Intermediate Hamiltonians for the attractive Hellmann potential

In the continuum in three dimensions, H = −½∇² + V(r) in atomic units, with V(r) = −(1 + 10e^(−r))/r. Bound the lowest level E with ℓ = 0 and with ℓ = 1, by splitting off a solvable Coulomb Hamiltonian H₀ and projecting the rest on N functions. Errors, in brackets, are relative to the binding energy.

Bounds are rounded outwards (lower ones down, upper ones up), and the Sturmians' κ and Z in the safe direction. Errors come from the printed numbers.

Write H = H₀ + W with W > 0. By Cauchy–Schwarz, W ≥ Σ|i⟩(B⁻¹)ᵢⱼ⟨j| for any N functions, where Bᵢⱼ = ⟨i|1/W|j⟩. Bazley takes H₀'s lowest eigenstates, so the levels are bounded below by those of an N×N matrix, but capped at the first level of H₀ that is left out. Ritz's upper bound uses ⟨i|W|j⟩ in place of B⁻¹. Integrals and eigenvalues are enclosed in interval arithmetic, and errors are measured from the middle of a validated node count's interval. The tables give that matrix's lowest eigenvalue, the cap, and the resulting bounds.

For ℓ = 0, −51.1447146 < E < −51.1447145, and the next level is between −7.4172 and −7.4171. The base potential −11/r leaves W = 10(1 − e^(−r))/r. H₀'s levels begin −60.5, −121/8 and −121/18, and its first two reduced radial functions are r e^(−11r) and (1 − 11r/2)r e^(−11r/2). In the first, ⟨1/W⟩ ≈ 0.1070246, whose inverse 9.34365 replaces ⟨W⟩ = 4950/529 ≈ 9.35728. For N = 2, with normalized functions, B ≈ [[0.1070246, −0.002744021], [−0.002744021, 0.1301385]] and B⁻¹ ≈ [[9.34870, 0.197121], [0.197121, 7.68828]].
N | matrix's lowest | cap | lower | Ritz | lower, next level
1 | −51.1564 | −121/8 | −51.157 (0.024%) | −51.1427 (0.0039%) | −15.13 (104%)
2 | −51.15219 | −121/18 | −51.1522 (0.015%) | −51.14379 (0.0018%) | −7.436 (0.25%)
3 | −51.15136 | −121/32 | −51.1514 (0.013%) | −51.14397 (0.0015%) | −7.432 (0.20%)
4 | −51.15106 | −2.42 | −51.1511 (0.012%) | −51.14403 (0.0013%) | −7.430 (0.17%)
6 | −51.15083 | −121/98 | −51.1509 (0.012%) | −51.14408 (0.0012%) | −7.429 (0.16%)

Bound Coulomb states are not complete, but the Sturmians Sₙ, which are r e^(−κr) times Laguerre polynomials orthonormal in the weight 1/r, are. With a base −Z/r, they make H₀ + ½κ² diagonal, with entries κ(n + 1) − Z for n = 0, 1, …. Projecting W on Sₙ/r then proves E ≥ −½κ² if that diagonal plus B⁻¹ is positive, and no omitted entry is negative. Any Z ≥ 11 keeps W positive, and Z is taken about as large as the omitted entries allow. The Ritz column uses its own κ, at which −½κ² is its result. For N = 1, κ = 10.11428 and Z = 20.2 give the entries −10.08572 and 0.02856, and B⁻¹ ≈ 10.0857242 lifts the first to 4.2×10⁻⁶. For N = 2, κ = 10.113832 and Z = 30 give the entries −19.886168, −9.772336 and 0.341496. Then B ≈ [[0.05024589685, 0.001474200521], [0.001474200521, 0.04841856746]], and the sum [[0.033749210, −0.60650188], [−0.60650188, 10.899364]] has determinant 3.9×10⁻⁷.
N | κ | Z | lower | Sturmian Ritz | time
1 | 10.11428 | 20.2 | −51.1494 (0.0092%) | −50.76 (0.75%) | 70 ms
2 | 10.113832 | 30 | −51.144799 (0.00017%) | −51.1407 (0.0078%) | 0.2 s
From below, one Sturmian beats the best result with six bound states.

For ℓ = 1, −7.09695599 < E < −7.09695598, and the next level is between −0.9318 and −0.9317. With the base −11/r, H₀'s levels begin −121/8, −121/18 and −121/32, and its first two reduced radial functions are r²e^(−11r/2) and (1 − 11r/6)r²e^(−11r/3). In the first, ⟨1/W⟩ ≈ 0.1247777, whose inverse 8.01425 replaces ⟨W⟩ = 335225/41472 ≈ 8.08316. For N = 2, with normalized functions, B ≈ [[0.1247777, −0.009760337], [−0.009760337, 0.1687871]] and B⁻¹ ≈ [[8.05067, 0.465541], [0.465541, 5.95154]].
N | matrix's lowest | cap | lower | Ritz | lower, next level
1 | −7.1107 | −121/18 | −7.111 (0.20%) | −7.041 (0.79%) | −6.73 (622%)
2 | −7.1085 | −121/32 | −7.109 (0.17%) | −7.085 (0.17%) | −3.79 (307%)
3 | −7.10665 | −2.42 | −7.1067 (0.14%) | −7.0901 (0.097%) | −2.42 (160%)
4 | −7.10581 | −121/72 | −7.1059 (0.13%) | −7.0915 (0.077%) | −1.681 (80%)
6 | −7.10510 | −121/128 | −7.1051 (0.11%) | −7.0924 (0.064%) | −0.946 (1.5%)

With Sturmians, the entries are κ(n + 2) − Z. For N = 1, κ = 3.839 and Z = 11.4 give the entries −3.722 and 0.117, and B⁻¹ ≈ 3.72273 lifts the first to 0.00073. For N = 2, κ = 3.7717 and Z = 15 give the entries −7.4566, −3.6849 and 0.0868. Then B ≈ [[0.1306347, 0.02279930], [0.02279930, 0.1216637]], and the sum [[0.457159, −1.48301], [−1.48301, 4.81239]] has determinant 0.00071.
N | κ | Z | lower | Sturmian Ritz | time
1 | 3.839 | 11.4 | −7.37 (3.8%) | −5.67 (20%) | 80 ms
2 | 3.7717 | 15 | −7.113 (0.23%) | −6.91 (2.6%) | 0.2 s
3 | 3.7678 | 18.8 | −7.0982 (0.018%) | −7.072 (0.35%) | 0.4 s
4 | 3.767542 | 22 | −7.09719 (0.0033%) | −7.0939 (0.043%) | 0.5 s
6 | 3.76748124 | 30 | −7.0969575 (0.000021%) | −7.096903 (0.00075%) | 1 s
From below, three Sturmians beat the best result with six bound states.